Temple's inequality for a quartic single well

A particle on the line has H = −d²/dx² + V with V = 2x⁴ − x³/20 + x/2 (ħ²/2m = 1). E₀ is its lowest energy. Enclose E₀ from the mean and variance of H in simple states, with a proved bound on the next level.

Bounds are rounded outwards (lower ones down, upper ones up), and ρ is rounded down. Gaps and percentages come from the rounded numbers as printed.

Let E₁ be the next level. The harmonic potential V₀ = 4x² + 2x/5 has levels eₙ = 2(2n + 1) − 1/100. Since
  V − V₀ + 83/40 = 2x⁴ − x³/20 − 4x² + x/10 + 83/40 = (x + 1)²[2(x − 81/80)² + 79/3200] + x²/40 ≥ 0
min–max gives E₁ ≥ 599/100 − 83/40 = 783/200.

If E₁ ≥ ρ, then (H − E₀)(H − ρ) ≥ 0, so a state of mean energy η < ρ and variance σ² gives Temple's bounds η − σ²/(ρ − η) ≤ E₀ ≤ η. Take ρ = 23/6.

For ψ = φ = e^(−x²), (H − 1)ψ = (2x⁴ − x³/20 − 4x² + x/2 + 1)φ. Averaging over the normalized φ², x is Gaussian with mean 0 and variance 1/4, so ⟨x⟩ = 0, ⟨x²⟩ = 1/4, ⟨x³⟩ = 0, ⟨x⁴⟩ = 3/16, ⟨x⁵⟩ = 0, ⟨x⁶⟩ = 15/64, ⟨x⁷⟩ = 0 and ⟨x⁸⟩ = 105/256. Then
  (ψ, (H − 1)ψ) = ⟨2x⁴ − x³/20 − 4x² + x/2 + 1⟩ = 3/8 − 1 + 1 = 3/8
  ‖(H − 1)ψ‖² = ⟨4x⁸ − x⁷/5 − 6399x⁶/400 + 12x⁵/5 + 399x⁴/20 − 41x³/10 − 31x²/4 + x + 1⟩ = 105/64 − 19197/5120 + 1197/320 − 31/16 + 1 = 711/1024
so η = 1 + 3/8 = 11/8 and σ² = 711/1024 − (3/8)² = 567/1024. Thus E₀ ≥ 11/8 − (567/1024)/(23/6 − 11/8) = 8683/7552 > 1.149.

So 1.149 ≤ E₀ ≤ 1.375, a gap of 15% of the zero-point energy (1.46). Numerically (uncertified) E₀ ≈ 1.3182. On the same scale the lower bound misses it by 12%, and the upper by 3.9%. With the numerical E₁ ≈ 4.788 for ρ, this state would give about 1.2128 (uncertified).